The anatomy of a DQG certificate for LiBH₂, (4e, 7o)

The model geometry is planar C2v, with these bond lengths in Å: Li–B 2.19; each B–H 1.23. Angle: H1–B–H2 109°. H is the Coulomb Hamiltonian of 4 electrons in the 7 natural orbitals of a ¹A₁ CASSCF/STO-3G solution, with 3 inner orbitals (3 a₁) kept full. This finite model is defined by its integrals in double precision, and its lower bounds say nothing about the continuum.

Orbitals (C2v labels; main atomic weights):
1 (a₁): σ(B–H); H 1s 50%, B 2s 26%
2 (b₂): σ(B–H); B 2p 51%, H 1s 49%
3 (a₁): σ*(B–H); H 1s 49%, B 2s 37%
4 (b₂): σ*(B–H); H 1s 51%, B 2p 49%
5 (b₁): B 2pπ
6 (a₁): σ*(Li–B); Li 2s 52%, B 2p 24%
7 (b₂): Li 2p

The determinant Φ with occupations |2200000⟩ lies at −32.7714 hartree. E is H's lowest singlet eigenvalue, in millihartree (mEh) from there, and −E will be called the correlation energy. Which spin and symmetry blocks of the D, Q and G conditions carry the lower bound, and which squares hold its slack?

Energy bounds are rounded outwards (lower ones down, upper ones up). The gaps and percentages that follow come from the printed numbers, except the channels' shares in Φ and Ψ, which are rounded to add up to 100%.

⟨H⟩ is linear in the one- and two-electron density matrices (the moments), so its minimum under conditions that every state obeys is a lower bound, here certified in interval arithmetic. The minimizing moments are called the optimum. With annihilators a, occupations n = a†a and their total N, ⟨B†B⟩ ≥ 0 for any linear combination B of monomials aa (D), a†a† (Q) or a†a (G). For aaa (T1) or a†aa (T2), the three-electron terms cancel in ⟨B†B + BB†⟩ ≥ 0. T2′ is ⟨B†B + CC†⟩ ≥ 0, where C is of type a†aa and B adds single annihilators to it. The moments are spin-invariant, and obey the sum rules ⟨X(N − 4)⟩ = ⟨XS_z⟩ = 0 for X = 1 or a†a. So the 4 electrons form 3 singlet and 3 triplet pairs, and the 10 holes 15 and 30. The singlet operators are P(p,q) = (a_p↑a_q↓ + a_q↑a_p↓)/√2, P(p,p) = a_p↑a_p↓ and C(p,q) = (a†_p↑a_q↑ + a†_p↓a_q↓)/√2, and the triplets are represented by R(p,q) = a_p↑a_q↑ and M(p,q) = a†_p↑a_q↓. Each condition thus splits into a singlet and a triplet channel, which are matrices with a row for each operator.

Full CI (69 ¹A₁ functions) gives a state Ψ with the leading weights |2200000⟩ 0.977, |1111000⟩ 0.0089, |2002000⟩ 0.0051, |0220000⟩ 0.0033, |2020000⟩ 0.0026, |0200200⟩ 0.0015 and occupations 1.979, 1.975, 0.021, 0.021, 0.003, 0.001, 0.000. Ψ proves E ≤ −35.6642 and is numerically exact, so a lower bound's gap to that is its own slack. DQG gives E ≥ −37.191 in 0.1 s, a gap of 1.5268 mEh, or 4.3% of the correlation energy.

The multipliers found write H − L = Σ w B†B, with L the bound and w ≥ 0 in mEh, up to the sum rules and the spin average. So in Φ the squares add up to −L = 37.191 mEh. These are the largest, with the leading terms of each normalized B (all such details are uncertified).
block | terms of B that annihilate Φ | its other terms | w | ⟨B†B⟩ in Φ | product
G singlet A₁ | 0.68 C(1,3) + 0.65 C(2,4) − 0.25 C(2,7) + … | 0.09 C(4,2) + 0.08 C(3,1) + … | 788 | 0.014 | 11.0
G triplet A₁ | 0.69 M(2,4) + 0.51 M(1,3) + 0.40 M(5,5) + … | −0.08 M(4,2) − 0.07 M(3,1) | 551 | 0.011 | 6.06
Q singlet A₁ | 0.76 P†(1,1) + 0.64 P†(2,2) + … | 0.08 P†(3,3) + 0.07 P†(4,4) + 0.04 P†(5,5) + … | 288 | 0.013 | 3.74
G singlet B₂ | 0.73 C(2,3) + 0.57 C(1,4) + 0.19 C(3,4) + … | 0.06 C(3,2) + 0.05 C(4,1) + … | 652 | 0.0054 | 3.52
That is 65% of the sum.

In Ψ they add up to the gap, and the bound would be exact if every B annihilated Ψ. These are the largest there.
block | terms of B that annihilate Φ | its other terms | w | ⟨B†B⟩ in Ψ | product
G singlet B₂ | 0.52 C(4,6) − 0.50 C(1,2) − 0.47 C(3,4) + … | 0.01 C(3,2) + … | 403 | 0.00089 | 0.359
D triplet B₂ | 0.73 R(2,3) + 0.61 R(1,4) − 0.24 R(1,7) + … | none above 0.01 | 1150 | 0.00021 | 0.242
G singlet B₂ | 0.73 C(2,3) + 0.57 C(1,4) + 0.19 C(3,4) + … | 0.06 C(3,2) + 0.05 C(4,1) + … | 652 | 0.00013 | 0.0848
G singlet A₁ | 0.68 C(1,3) + 0.65 C(2,4) − 0.25 C(2,7) + … | 0.09 C(4,2) + 0.08 C(3,1) + … | 788 | 0.000088 | 0.0693
That is 49% of the sum.

Each channel's share of those two sums, over all its squares before rounding, and the bound without it:
channel | rows | in Φ | in Ψ | E ≥ without it | factor on the gap
D singlet | 28 | 17% | 15% | −41.47 | ×3.80
D triplet | 21 | < 1% | 20% | −38.72 | ×2.00
Q singlet | 28 | 15% | 6% | −38.03 | ×1.55
Q triplet | 21 | < 1% | < 1% | −37.191 | ×1.00
G singlet | 49 | 42% | 48% | −53.85 | ×11.9
G triplet | 49 | 26% | 11% | −39.50 | ×2.51

Without the G singlet, the optimum violates G, for example on orbitals 1, 2 [σ(B–H)] and 3, 4 [σ*(B–H)]. Take B₁ = a†₃↓a₁↓, B₂ = a†₁↑a₃↑ and B₃ = a†₂↑a₄↑.
rounded mean of | Ψ | optimum
B₁†B₁ = n₁↓(1−n₃↓) = n₁↓ − n₁↓n₃↓ | 0.985 | 0.982
B₂†B₂ = (1−n₁↑)n₃↑ = n₃↑ − n₁↑n₃↑ | 0.006 | 0.016
B₃†B₃ = (1−n₂↑)n₄↑ = n₄↑ − n₂↑n₄↑ | 0.008 | 0.016
B₁†B₂ = a†₁↓a₃↓a†₁↑a₃↑ = a†₁↑a†₁↓a₃↓a₃↑ | −0.057 | −0.124
B₁†B₃ = a†₁↓a₃↓a†₂↑a₄↑ = a†₁↓a†₂↑a₄↑a₃↓ | −0.049 | −0.123
B₂†B₃ = a†₃↑a₁↑a†₂↑a₄↑ = −a†₂↑a†₃↑a₄↑a₁↑ | 0.006 | 0.000
For B = B₁ + 3B₂ + 3B₃, the last column gives ⟨B†B⟩ = 0.982 + 9×0.016 + 9×0.016 − 6×0.124 − 6×0.123 + 18×0.000 = −0.212, against 0.583 in Ψ.

Without the D singlet, the optimum violates D, for example on orbitals 2 [σ(B–H)] and 4 [σ*(B–H)]. Take B₁ = a₂↓a₂↑ and B₂ = a₄↓a₄↑.
rounded mean of | Ψ | optimum
B₁†B₁ = n₂↑n₂↓ | 0.983 | 0.981
B₂†B₂ = n₄↑n₄↓ | 0.006 | 0.001
B₁†B₂ = a†₂↑a†₂↓a₄↓a₄↑ | −0.071 | −0.084
In the last column the cross term's size exceeds the Cauchy–Schwarz limit √(0.981×0.001) = 0.031. For B = B₁ + 8B₂, ⟨B†B⟩ = 0.981 + 64×0.001 − 16×0.084 = −0.299, against 0.231 in Ψ.

Without the G triplet, the optimum violates G, for example on orbitals 1, 2 [σ(B–H)] and 3, 4 [σ*(B–H)]. Take B₁ = a†₃↑a₁↓, B₂ = a†₄↑a₂↓ and B₃ = a†₂↑a₄↓.
rounded mean of | Ψ | optimum
B₁†B₁ = n₁↓(1−n₃↑) = n₁↓ − n₁↓n₃↑ | 0.9842 | 0.9870
B₂†B₂ = n₂↓(1−n₄↑) = n₂↓ − n₂↓n₄↑ | 0.9840 | 0.9860
B₃†B₃ = (1−n₂↑)n₄↓ = n₄↓ − n₂↑n₄↓ | 0.0072 | 0.0104
B₁†B₂ = a†₁↓a₃↑a†₄↑a₂↓ = −a†₁↓a†₄↑a₃↑a₂↓ | 0.0057 | 0.0011
B₁†B₃ = a†₁↓a₃↑a†₂↑a₄↓ = a†₁↓a†₂↑a₄↓a₃↑ | 0.0446 | 0.0592
B₂†B₃ = a†₂↓a₄↑a†₂↑a₄↓ = −a†₂↑a†₂↓a₄↓a₄↑ | 0.0711 | 0.1004
For B = B₁ + B₂ − 11B₃, the last column gives ⟨B†B⟩ = 0.9870 + 0.9860 + 121×0.0104 + 2×0.0011 − 22×0.0592 − 22×0.1004 = −0.2776, against 0.3054 in Ψ.

Without the D triplet, the optimum violates D, for example on orbitals 1, 2 [σ(B–H)] and 3, 4 [σ*(B–H)]. Take B₁ = a₃↑a₁↑ and B₂ = a₄↑a₂↑.
rounded mean of | Ψ | optimum
B₁†B₁ = n₁↑n₃↑ | 0.0047 | 0.0012
B₂†B₂ = n₂↑n₄↑ | 0.0029 | 0.0003
B₁†B₂ = a†₁↑a†₃↑a₄↑a₂↑ | −0.0036 | −0.0025
In the last column the cross term's size exceeds the Cauchy–Schwarz limit √(0.0012×0.0003) = 0.0006. For B = B₁ + B₂, ⟨B†B⟩ = 0.0012 + 0.0003 − 2×0.0025 = −0.0035, against 0.0004 in Ψ.

Without the Q singlet, the optimum violates Q, for example on orbitals 1, 2 [σ(B–H)] and 3 [σ*(B–H)]. Take B₁ = a†₃↑a†₃↓, B₂ = a†₂↑a†₂↓ and B₃ = a†₁↑a†₁↓.
rounded mean of | Ψ | optimum
B₁†B₁ = (1−n₃↑)(1−n₃↓) = 1 − n₃↑ − n₃↓ + n₃↑n₃↓ | 0.9847 | 0.9874
B₂†B₂ = (1−n₂↑)(1−n₂↓) = 1 − n₂↑ − n₂↓ + n₂↑n₂↓ | 0.0080 | 0.0076
B₃†B₃ = (1−n₁↑)(1−n₁↓) = 1 − n₁↑ − n₁↓ + n₁↑n₁↓ | 0.0060 | 0.0053
B₁†B₂ = a₃↓a₃↑a†₂↑a†₂↓ = a†₂↑a†₂↓a₃↓a₃↑ | −0.0512 | −0.0528
B₁†B₃ = a₃↓a₃↑a†₁↑a†₁↓ = a†₁↑a†₁↓a₃↓a₃↑ | −0.0575 | −0.0725
B₂†B₃ = a₂↓a₂↑a†₁↑a†₁↓ = a†₁↑a†₁↓a₂↓a₂↑ | 0.0053 | −0.0013
For B = B₁ + 5B₂ + 7B₃, the last column gives ⟨B†B⟩ = 0.9874 + 25×0.0076 + 49×0.0053 − 10×0.0528 − 14×0.0725 − 70×0.0013 = −0.1969, against 0.5327 in Ψ.

Dropping a single symmetry block of G gives these lower bounds, and factors on the gap.
symmetry | rows | singlet | triplet
A₁ | 19 | −53.82 (×11.9) | −39.27 (×2.36)
A₂ | 6 | −37.191 (×1.00) | −37.191 (×1.00)
B₁ | 6 | −37.260 (×1.05) | −37.193 (×1.00)
B₂ | 18 | −39.22 (×2.33) | −37.570 (×1.25)

Adding three-index channels to DQG, one at a time:
added | rows | E ≥ | gap closed | seconds
T1 doublet | 112 | −36.172 | 67% | 0.1
T1 quartet | 35 | −37.191 | 0% | 0.09
T2′ doublet | 350 | −35.6735 | 99.4% | 0.6
T2′ quartet | 147 | −35.8481 | 88% | 0.2
all four | 644 | −35.6710 | 99.6% | 0.8